Lattice gas on the stretched triangular lattice, with V₁, V₂, V₄ and W

The infinite stretched triangular lattice consists of the integer points (x, y) with x + y even, with metric R² = x² + 5y². Each site has an occupation n = 0 or 1, and H = Σ V nᵢnⱼ + Σ W nᵢnⱼnₖ, counting each pair once, with couplings labelled by symmetry class. W acts on every image of the triangle (0,0), (2,0), (1,1) (2 per site).

class | R² | example | pairs per site
1 | 4 | (0,0) to (2,0) | 1
2 | 6 | (0,0) to (1,1) | 2
4 | 16 | (0,0) to (4,0) | 1

Bound the least energy per site E₀ at each density θ from 0 to 1, for (V₁, V₂, V₄, W) = (12, 13, 10, 4), (5, 4, 3, −1), (6, −1, 1, 1), (6, 1, 1, −1) and (6, 2, −1, 1).

With spatial averages θ = ⟨n⟩, P = ⟨nᵢnⱼ⟩ and T = ⟨nᵢnⱼnₖ⟩, the energy per site is E = V₁P₁ + 2V₂P₂ + V₄P₄ + 2WT. An inequality that holds in every state of a small cluster can be averaged over all the cluster's symmetry images. That makes it a linear constraint on these moments in any configuration, periodic or not. Below, a, b, c, … are the values on a cluster's sites, in order, and brackets give the classes of their pairs. Coexisting domains of two structures attain the chord between their points (θ, E). Kanamori's method proves a chord to be E₀ by writing E minus the chord as a sum of nonnegative terms.

For (12, 13, 10, 4), E = 12P₁ + 26P₂ + 10P₄ + 8T. A search of periodic cells suggests these structures, with moments (θ, P₁, P₂, P₄, T):
I: the empty lattice; (0, 0, 0, 0, 0); E = 0
II: particles only where x ≡ 0 mod 3 (3-site cell); (1/3, 0, 0, 0, 0); E = 0
III: particles only where x ≡ 0, 2 mod 5 (5-site cell); (2/5, 1/5, 0, 0, 0); E = 12/5
IV: particles only where 3x − y ≡ 0, 2 mod 8 (4-site cell); (1/2, 1/4, 1/8, 0, 0); E = 25/4
V: vacancies only where x ≡ 0, 2 mod 5 (5-site cell); (3/5, 2/5, 1/5, 1/5, 0); E = 12
VI: vacancies only where x ≡ 0 mod 3 (3-site cell); (2/3, 1/3, 1/3, 1/3, 0); E = 16
VII: the full lattice; (1, 1, 1, 1, 1); E = 56

Chord I–II is exact, as E = 12P₁ + 26P₂ + 10P₄ + 8T ≥ 0.
On the triangle a (0,0), b (2,0), c (1,1) [ab in class 1; ac, bc in 2], the integer N = a+b+c has ⟨N⟩ = 3θ and ⟨N²⟩ = 3θ + 2P₁ + 4P₂, so (N−1)(N−2) ≥ 0 gives L₁ = 1 − 3θ + P₁ + 2P₂ ≥ 0.
Chord II–III is exact, as E − (36θ − 12) = 12L₁ + 2P₂ + 10P₄ + 8T ≥ 0.
On the straight row a (−2,0), b (0,0), c (2,0) [ab, bc in 1; ac in 4], (a−b+c)(a−b+c−1) ≥ 0 gives L₂ = θ − 2P₁ + P₄ ≥ 0.
Chord III–IV is exact, as E − ((77/2)θ − 13) = 13L₁ + (1/2)L₂ + (19/2)P₄ + 8T ≥ 0.
On (0,0), (4,0) [in class 4], L₃ = ⟨(1−a)(1−b)⟩ = 1 − 2θ + P₄ ≥ 0.
Chord IV–V is exact, as E − ((115/2)θ − 45/2) = 13L₁ + (1/2)L₂ + (19/2)L₃ + 8T ≥ 0.
On (0,0), (1,1) [in class 2], L₄ = ⟨(1−a)(1−b)⟩ = 1 − 2θ + P₂ ≥ 0.
Chord V–VI is exact, as E − (60θ − 24) = 12L₁ + 10L₃ + 2L₄ + 8T ≥ 0.
On (0,0), (2,0) [in class 1], L₅ = ⟨(1−a)(1−b)⟩ = 1 − 2θ + P₁ ≥ 0.
On (0,0), (2,0), (1,1) [ac, bc in class 2; abc in T], L₆ = ⟨c(1−a)(1−b)⟩ = θ − 2P₂ + T ≥ 0.
Chord VI–VII is exact, as E − (120θ − 64) = 10L₃ + 42L₄ + 12L₅ + 8L₆ ≥ 0.

So at chemical potential μ the ground state has θ = 1/3 for 0 < μ < 36, θ = 2/5 for 36 < μ < 77/2, θ = 1/2 for 77/2 < μ < 115/2, θ = 3/5 for 115/2 < μ < 60 and θ = 2/3 for 60 < μ < 120. A linear program at fixed θ also bounds E₀, starting from the range that the one-site moment leaves each term alone (Fréchet's inequalities). The table gives its bound at the θ of II, III, IV, V and VI as larger clusters are admitted, and the worst gap there, relative to the 208/27 by which VI beats a random arrangement with the same θ, which has E = 640/27.

θ | 1/3 | 2/5 | 1/2 | 3/5 | 2/3 | gap
each term alone (Fréchet) | 0 | 0 | 0 | 48/5 | 16 | 81%
plus L on ≤ 3 sites | 0 | 12/5 | 25/4 | 12 | 16 | 0

For (5, 4, 3, −1), E = 5P₁ + 8P₂ + 3P₄ − 2T. The candidates are:
I: θ = 0, E = 0
II: θ = 1/3, E = 0
IV: θ = 1/2, E = 9/4
VI: θ = 2/3, E = 16/3
VII: θ = 1, E = 14

On (0,0), (2,0), (1,1) [ab in class 1; abc in T], L₇ = ⟨ab(1−c)⟩ = P₁ − T ≥ 0.
Chord I–II is exact, as E = 2L₇ + 3P₁ + 8P₂ + 3P₄ ≥ 0.
On the sites of L₂, (a+b+c−1)(a+b+c−2) ≥ 0 gives L₈ = 1 − 3θ + 2P₁ + P₄ ≥ 0.
On (0,0), (2,0), (1,1) [ab in 1; ac, bc in 2; abc in T], L₉ = ⟨(1−a)(1−b)(1−c)⟩ = 1 − 3θ + P₁ + 2P₂ − T ≥ 0.
Chord II–IV is exact, as E − ((27/2)θ − 9/2) = 2L₁ + (1/2)L₈ + 2L₉ + (5/2)P₄ ≥ 0.
Chord IV–VI is exact, as E − ((37/2)θ − 7) = 2L₁ + (5/2)L₃ + (1/2)L₈ + 2L₉ ≥ 0.
Chord VI–VII is exact, as E − (26θ − 12) = 3L₃ + 4L₄ + 3L₅ + 2L₉ ≥ 0.
So θ = 1/3 for 0 < μ < 27/2, θ = 1/2 for 27/2 < μ < 37/2 and θ = 2/3 for 37/2 < μ < 26.

For (6, −1, 1, 1), E = 6P₁ − 2P₂ + P₄ + 2T. The candidates are:
I: θ = 0, E = 0
VIII: particles only where x − y ≡ 0 mod 3 (3-site cell); (1/3, 0, 1/6, 0, 0); E = −1/3
IX: particles only where x − y ≡ 0 mod 4 (2-site cell); (1/2, 0, 1/4, 1/2, 0); E = 0
VI: θ = 2/3, E = 5/3
VII: θ = 1, E = 7

Chord I–VIII is exact, as E + θ = L₆ + 6P₁ + P₄ + T ≥ 0.
Chord VIII–IX is exact, as E − (2θ − 1) = L₆ + L₈ + 4P₁ + T ≥ 0.
Chord IX–VI is exact, as E − (10θ − 5) = 4L₅ + L₆ + L₈ + T ≥ 0.
Chord VI–VII is exact, as E − (16θ − 9) = L₃ + 2L₄ + 6L₅ + 2L₆ ≥ 0.
So θ = 1/3 for −1 < μ < 2, θ = 1/2 for 2 < μ < 10 and θ = 2/3 for 10 < μ < 16. At θ = 1/2 the linear program's bound, with Fréchet's inequalities always kept, drops from 0 to −1/2 without L₆ and −1/2 without L₈. No other single L matters there.

For (6, 1, 1, −1), E = 6P₁ + 2P₂ + P₄ − 2T. The candidates are:
I: θ = 0, E = 0
II: θ = 1/3, E = 0
IX: θ = 1/2, E = 1
X: vacancies only where x − y ≡ 0 mod 3 (3-site cell); (2/3, 1/3, 1/2, 1/3, 1/3); E = 8/3
VII: θ = 1, E = 7

Chord I–II is exact, as E = 2L₇ + 4P₁ + 2P₂ + P₄ ≥ 0.
Chord II–IX is exact, as E − (6θ − 2) = L₁ + 2L₇ + L₈ + P₁ ≥ 0.
Chord IX–X is exact, as E − (10θ − 4) = 2L₅ + L₇ + L₈ + L₉ ≥ 0.
Chord X–VII is exact, as E − (13θ − 6) = L₃ + 4L₅ + L₇ + L₉ ≥ 0.
So θ = 1/3 for 0 < μ < 6, θ = 1/2 for 6 < μ < 10 and θ = 2/3 for 10 < μ < 13. At θ = 1/2 the linear program's bound drops from 1 to 1/2 without L₇ and 1/2 without L₈. No other single L matters there.

For (6, 2, −1, 1), E = 6P₁ + 4P₂ − P₄ + 2T. The candidates are:
I: θ = 0, E = 0
XI: particles only at (0,0), with periods (4,0), (2,2) (4-site cell); (1/4, 0, 0, 1/4, 0); E = −1/4
IX: θ = 1/2, E = 1/2
VI: θ = 2/3, E = 3
XII: vacancies only at (0,0), with periods (4,0), (2,2) (4-site cell); (3/4, 1/2, 1/2, 3/4, 1/4); E = 19/4
VII: θ = 1, E = 11

On the sites of L₃, L₁₀ = ⟨b(1−a)⟩ = θ − P₄ ≥ 0.
Chord I–XI is exact, as E + θ = L₁₀ + 6P₁ + 4P₂ + 2T ≥ 0.
On a (−2,0), b (0,0), c (2,0), d (−1,1), e (1,1), add these lines, whose means follow the arrows:
  −2(b + d + e) → −6θ
  2de + ab + bc → 4P₁
  2(ad + bd + be + ce) → 8P₂
  −2ac → −2P₄
  −2(abd + bce + bde) → −6T
Over 2⁵ states the least sum is −2, so L₁₁ = 1 − 3θ + 2P₁ + 4P₂ − P₄ − 3T ≥ 0.
Chord XI–IX is exact, as E − (3θ − 1) = L₁₁ + 4P₁ + 5T ≥ 0.
On the sites of L₁₁, add:
  2b + a + c → 4θ
  −(ab + bc) → −2P₁
  −2(bd + be) → −4P₂
  −2ac → −2P₄
  2(abd + bce + bde) → 6T
Over 2⁵ states the least sum is 0, so L₁₂ = 2θ − P₁ − 2P₂ − P₄ + 3T ≥ 0.
Chord IX–VI is exact, as E − (15θ − 7) = 2L₁ + 4L₅ + L₉ + L₁₂ ≥ 0.
Chord VI–XII is exact, as E − (21θ − 11) = 4L₄ + 6L₅ + L₉ + L₁₂ ≥ 0.
Chord XII–VII is exact, as E − (25θ − 14) = 8L₄ + 6L₅ + 2L₆ + L₁₀ ≥ 0.
So θ = 1/4 for −1 < μ < 3, θ = 1/2 for 3 < μ < 15, θ = 2/3 for 15 < μ < 21 and θ = 3/4 for 21 < μ < 25.

The searches whose results were kept took 0.6 s.